Relaxation rate of a facilitated spin chain with a softened constraint

In equilibrium the sites of an infinite chain independently hold 0 or 1, with probabilities 1/3 and 2/3. Site i is redrawn at rate 1 if at least one of the sets {i − 1}, {i + 1}, {i + 2} and {i + 3} holds only 1's, and at rate 1/20 otherwise. Bound the generator's gap Δ.

All bounds are rounded outwards (lower ones down, upper ones up). The percentage width comes from the printed bounds, as does the percentage after “at least”, which is rounded down.

Minus the generator is H = Σhᵢ, where hᵢ = g(1 − average over site i), and the rate g depends on the context, which is written with a dot for that site. Comparison with independent sites gives Δ ≥ 1/20.

On 2 free sites (in parentheses) between fixed ones, the nonzero blocks of H are
0(00,01,10,11)000: [[4,−2,−2,0], [−1,41,0,−40], [−1,0,41,−40], [0,−20,−20,40]]/60, characteristic polynomial x(60x − 41)(60x² − 85x + 6), eigenvalues 0, 0.0745, 41/60, 1.34
0(00,01,10,11)001 (and 1 more with this spectrum): [[42,−40,−2,0], [−20,60,0,−40], [−1,0,41,−40], [0,−20,−20,40]]/60, characteristic polynomial x(x − 1)(60x² − 123x + 44), eigenvalues 0, 0.462, 1, 1.59
0(00,01,10,11)010 (and 12 more with this spectrum): [[4,−2,−2,0], [−1,3,0,−2], [−1,0,3,−2], [0,−1,−1,2]]/3, eigenvalues 0, 1 (×2), 2

On 3 free sites, the slowest blocks of H are
0(000,001,010,011,100,101,110,111)000: [[6,−2,−2,0,−2,0,0,0], [−1,81,0,−40,0,−40,0,0], [−1,0,81,−40,0,0,−40,0], [0,−20,−20,80,0,0,0,−40], [−1,0,0,0,43,−2,−40,0], [0,−20,0,0,−1,61,0,−40], [0,0,−20,0,−20,0,80,−40], [0,0,0,−20,0,−20,−20,60]]/60, eigenvalues 0, 0.102, 0.482, 0.870, 1.08, …
1(000,001,010,011,100,101,110,111)000: [[44,−2,−2,0,−40,0,0,0], [−1,81,0,−40,0,−40,0,0], [−1,0,81,−40,0,0,−40,0], [0,−20,−20,80,0,0,0,−40], [−20,0,0,0,62,−2,−40,0], [0,−20,0,0,−1,61,0,−40], [0,0,−20,0,−20,0,80,−40], [0,0,0,−20,0,−20,−20,60]]/60, eigenvalues 0, 0.343, 0.767, 1, 1.26, …

Upper bounds. A test function Σₓe^(ikx)uₓ gives Δ ≤ f/S, its Dirichlet form over its variance, per site. Below, [w] is 1 where the string w occurs and 0 elsewhere. For u = [0] at k = 0, f sums probability × rate × |change|² over one direction of each move that contributes: (1→0)01 4/27 × 1/3 × 1; (1→0)1 4/9 × 1/3 × 1; 0(1→0)000 2/243 × 1/60 × 1; 0(1→0)001 4/243 × 1/3 × 1; 1(1→0)00 4/81 × 1/3 × 1. S is the Fourier sum of the covariances at all distances, and both come from unrounded values. The best few distinct bounds from each length of string, with k the best multiple of π/2 or π/3 for each u:
u | mean | covariance at distance 0, 1, … | k | S | f | Δ ≤
[0] | 1/3 | 2/9 | 0 | 2/9 | 1601/7290 | 0.989
[01] | 2/9 | 14/81, −4/81 | π | 22/81 | 2321/7290 | 211/180
[11] | 4/9 | 20/81, 8/81 | 0 | 4/9 | 40/81 | 10/9
[101] | 4/27 | 92/729, −16/729, 8/729 | π | 140/729 | 0.218 | 1.14
[111] | 8/27 | 152/729, 80/729, 32/729 | 0 | 376/729 | 472/729 | 59/47
[1111] | 16/81 | 1040/6561, 608/6561, 320/6561, 128/6561 | 0 | 3152/6561 | 4480/6561 | 280/197
[00000] | 1/243 | 242/59049, 80/59049, 26/59049, 8/59049, … | 0 | 158/19683 | 0.0126 | 1.57
[000000] | 1/729 | 0.00137, 0.000455, 80/531441, 26/531441, … | 0 | 0.00272 | 0.00428 | 1.58
Optimizing u on 2, 3, 7, 9 sites (2, 4, 64, 256 parameters, 0.4 s) gives Δ ≤ 0.988, 0.986, 0.960, 0.957 at k = 0.

Lower bounds. Let εₘ be the least nonzero level of m consecutive terms with the worst fixed boundary. Terms more than 3 apart commute, so their products are ≥ 0, and ‖h‖ ≤ 1. Squaring the block and adding its translates, as Knabe did, then gives Δ ≥ (mεₘ − 3²)/(m − 3), which no length below makes positive. More flexibly, a semidefinite program makes Σᵢⱼhᵢhⱼ/(m − |i − j|) − γΣhᵢ/m + Y⊗1 − 1⊗Y ≥ 0 on the block, where Y acts on the excited states of m − 1 terms, within each class of strings that they connect. Over all translates Y cancels and only distant products are missing, so H² ≥ γH and Δ ≥ γ.
m | largest matrix | εₘ ≥ | that boundary | unknowns in Y | γ | seconds
4 | 16 | 0.1323 | 0…000 | 448 | 0.228 | 0.1
5 | 32 | 0.1630 | 0…000 | 1920 | 0.296 | 2
6 | 64 | 0.1939 | 0…000 | 7936 | 0.363 | 65
7 | 128 | 0.2239 | 0…000 | – | not run | 0.1
8 | 256 | 0.2494 | 0…000 | – | not run | 0.4

What mattered at m = 5. Each version of that inequality is limited by a worst block state (uncertified), whose products at distance 0, 1, … add up to about the best γ, in units of its energy. With Y = 0 it has 1, 8, 23, 38, 30% of its energy on successive terms, whereas Y forces equal shares.
version | % of its energy in the leading contexts | products by distance | γ
Y = 0 | 1·000: 70, 0·000: 26, 1·100: 3, 0·100: 1, the rest: <1 | 0.757, −0.641, 0.059, 0.015, 0.004 | 0.194
no products beyond distance 3 | 0·000: 99, the rest: 1 | 0.062, 0.054, 0.058, 0.055 | 0.228
full | 0·000: 99, the rest: 1 | 0.060, 0.055, 0.059, 0.056, 0.068 | 0.296

So 0.363 ≤ Δ ≤ 0.957, a width of 62% of the upper bound. The level ε₈ ≤ 0.2495, with 5, 7, 8, 11, 15, 18, 19, 17% of its energy on successive terms, lies at least 31% below Δ: the ends put it inside the bulk gap.